Testing second-order perturbation theory for a linear rotor in an axial field

(a) A linear rotor has H = L² + V with V = 3 cos θ + 2 cos³θ, in units of its rotational constant. E₀ is its lowest energy with L_z = 1. Let C be the energy through second order in P = V. First order is too high and the second-order term is negative, which suggests E₀ ≥ C. Prove or refute this.
(b) As in (a), with V = 6 cos θ + 2 cos³θ.

Bounds are rounded outwards (lower ones down, upper ones up), and in the proof C is rounded towards E₀. Gaps and percentages come from the rounded numbers as printed.

(a) Writing ψ = f(θ) sin θ e^(iϕ) turns H into −∇² + V on f, where ∇²f = f″ + 3f′ cot θ, with weight sin³θ, and V gains the constant 2. With c = cos θ ∈ [−1, 1] and the constant 2 included, V = 2c³ + 3c + 2.

Without P = 2c³ + 3c the state is φ = 1, at energy 2. Averaging over the normalized measure, ⟨cⁿ⁺²⟩/⟨cⁿ⟩ = (n + 1)/(n + 5) and odd moments vanish, so ⟨c²⟩ = 1/5, ⟨c⁴⟩ = 3/35 and ⟨c⁶⟩ = 1/21. Then the first order is ⟨2c³ + 3c⟩ = 0. The correction gφ solves −∇²g = −2c³ − 3c, and matching powers gives g = −c³/9 − 11c/12. The second order is
  ⟨gP⟩ = ⟨−2c⁶/9 − 13c⁴/6 − 11c²/4⟩ = −2/189 − 13/70 − 11/20 = −403/540
so C = 2 − 403/540 = 677/540 < 1.2538.

For real W(θ), integrating ‖f′ + Wf‖² by parts gives H = A†A + U, with A = d/dθ + W and U = V + div W − W², where div W = W′ + 3W cot θ. As A†A ≥ 0, E₀ ≥ inf U, and a number lies under U if the difference can be written with no negative term. With W = (kc² + bc + a) sin θ, U = k²c⁶ + 2bkc⁵ + (2ak + b² − k²)c⁴ + (2ab − 2bk + 6k + 2)c³ + (a² − 2ak − b² + 5b)c² + (−2ab + 4a − 2k + 3)c − a² − b + 2, and inf U is largest near a = −0.875, b = −0.0543 and k = −0.275. For W = (−4c²/15 − c/20 − 13/15) sin θ,
  div W = −8c³/5 − c²/4 − 44c/15 + 1/20 and W² = −16c⁶/225 − 2c⁵/75 − 1417c⁴/3600 − 3c³/50 − 1031c²/3600 + 13c/150 + 169/225
  U = 16c⁶/225 + 2c⁵/75 + 1417c⁴/3600 + 23c³/50 + 131c²/3600 − c/50 + 1169/900
  U − 63/50 = (c + 3/4)²[(c − 1/4)²[(16/225)(c − 5/16)² + 11/25] + (c/48 + 199/5760)] + (1/64)(c + 7/120)² + 17/4608 ≥ 0
so E₀ ≥ 63/50 = 1.26. That exceeds C, so the claim is true here.

Upper bound. The mean energy of any trial state is at least E₀. Take f = 1 − c, so that f′ = sin θ. Averaging over the normalized measure, ⟨cⁿ⁺²⟩/⟨cⁿ⟩ = (n + 1)/(n + 5) and odd moments vanish, so ⟨c²⟩ = 1/5 and ⟨c⁴⟩ = 3/35. Then
  norm = ⟨c² − 2c + 1⟩ = 1/5 + 1 = 6/5
  kinetic = ⟨−c² + 1⟩ = −1/5 + 1 = 4/5
  potential = ⟨2c⁵ − 4c⁴ + 5c³ − 4c² − c + 2⟩ = −12/35 − 4/5 + 2 = 6/7
and E₀ ≤ (4/5 + 6/7)/(6/5) = 29/21 < 1.3810.

A more flexible state does better. Take f = 1 − c + c²/2, so that f′ = (1 − c) sin θ. With ⟨c⁶⟩ = 1/21 as well,
  norm = ⟨c⁴/4 − c³ + 2c² − 2c + 1⟩ = 3/140 + 2/5 + 1 = 199/140
  kinetic = ⟨−c⁴ + 2c³ − 2c + 1⟩ = −3/35 + 1 = 32/35
  potential = ⟨c⁷/2 − 2c⁶ + 19c⁵/4 − 13c⁴/2 + 6c³ − 2c² − c + 2⟩ = −2/21 − 39/70 − 2/5 + 2 = 199/210
and E₀ ≤ (32/35 + 199/210)/(199/140) = 782/597 < 1.3099.

So 1.2600 ≤ E₀ ≤ 1.3099, a gap of 0.79% of the height above the bottom of the well (6.30). Numerically (uncertified) E₀ ≈ 1.29947. On the same scale the lower bound misses it by 0.63%, and the upper bounds 1.3810 and 1.3099 by 1.3% and 0.17%. C ≈ 1.25370 lies below the numerical E₀ by 0.73% of that scale.

(b) With c = cos θ ∈ [−1, 1] and the constant 2 included, V = 2c³ + 6c + 2.

Without P = 2c³ + 6c the state is φ = 1, at energy 2. Averaging over the normalized measure, ⟨cⁿ⁺²⟩/⟨cⁿ⟩ = (n + 1)/(n + 5) and odd moments vanish, so ⟨c²⟩ = 1/5, ⟨c⁴⟩ = 3/35 and ⟨c⁶⟩ = 1/21. Then the first order is ⟨2c³ + 6c⟩ = 0. The correction gφ solves −∇²g = −2c³ − 6c, and matching powers gives g = −c³/9 − 5c/3. The second order is
  ⟨gP⟩ = ⟨−2c⁶/9 − 4c⁴ − 10c²⟩ = −2/189 − 12/35 − 2 = −2224/945
so C = 2 − 2224/945 = −334/945 < −0.353.

With W = a sin θ, U = 2c³ + a²c² + (4a + 6)c + 2 − a², and inf U is largest near a = −1.46. For W = −(29/20) sin θ,
  div W = −29c/5 and W² = 841/400 − 841c²/400
  U = 2c³ + 841c²/400 + c/5 − 41/400
  U + 1/5 = 2c³ + 841c²/400 + c/5 + 39/400 = (c + 1)[2(c + 1/40)² + (c/400 + 77/800)] ≥ 0
so E₀ ≥ −1/5 = −0.2. That exceeds C, so the claim is true here.

Upper bound. Take f = 1 − c, so that f′ = sin θ. Averaging over the normalized measure, ⟨cⁿ⁺²⟩/⟨cⁿ⟩ = (n + 1)/(n + 5) and odd moments vanish, so ⟨c²⟩ = 1/5 and ⟨c⁴⟩ = 3/35. Then
  norm = ⟨c² − 2c + 1⟩ = 1/5 + 1 = 6/5
  kinetic = ⟨−c² + 1⟩ = −1/5 + 1 = 4/5
  potential = ⟨2c⁵ − 4c⁴ + 8c³ − 10c² + 2c + 2⟩ = −12/35 − 2 + 2 = −12/35
and E₀ ≤ (4/5 − 12/35)/(6/5) = 8/21 < 0.381.

A more flexible state does better. Take f = 1 − 5c/3 + c², so that f′ = (5/3 − 2c) sin θ. With ⟨c⁶⟩ = 1/21 as well,
  norm = ⟨c⁴ − 10c³/3 + 43c²/9 − 10c/3 + 1⟩ = 3/35 + 43/45 + 1 = 643/315
  kinetic = ⟨−4c⁴ + 20c³/3 + 11c²/9 − 20c/3 + 25/9⟩ = −12/35 + 11/45 + 25/9 = 844/315
  potential = ⟨2c⁷ − 20c⁶/3 + 140c⁵/9 − 74c⁴/3 + 24c³ − 94c²/9 − 2c/3 + 2⟩ = −20/63 − 74/35 − 94/45 + 2 = −794/315
and E₀ ≤ (844/315 − 794/315)/(643/315) = 50/643 < 0.078.

So −0.200 ≤ E₀ ≤ 0.078, a gap of 3.5% of the height above the bottom of the well (8.05). Numerically (uncertified) E₀ ≈ 0.0464. On the same scale the lower bound misses it by 3.1%, and the upper bounds 0.381 and 0.078 by 4.2% and 0.39%. C ≈ −0.3534 lies below the numerical E₀ by 5.0% of that scale.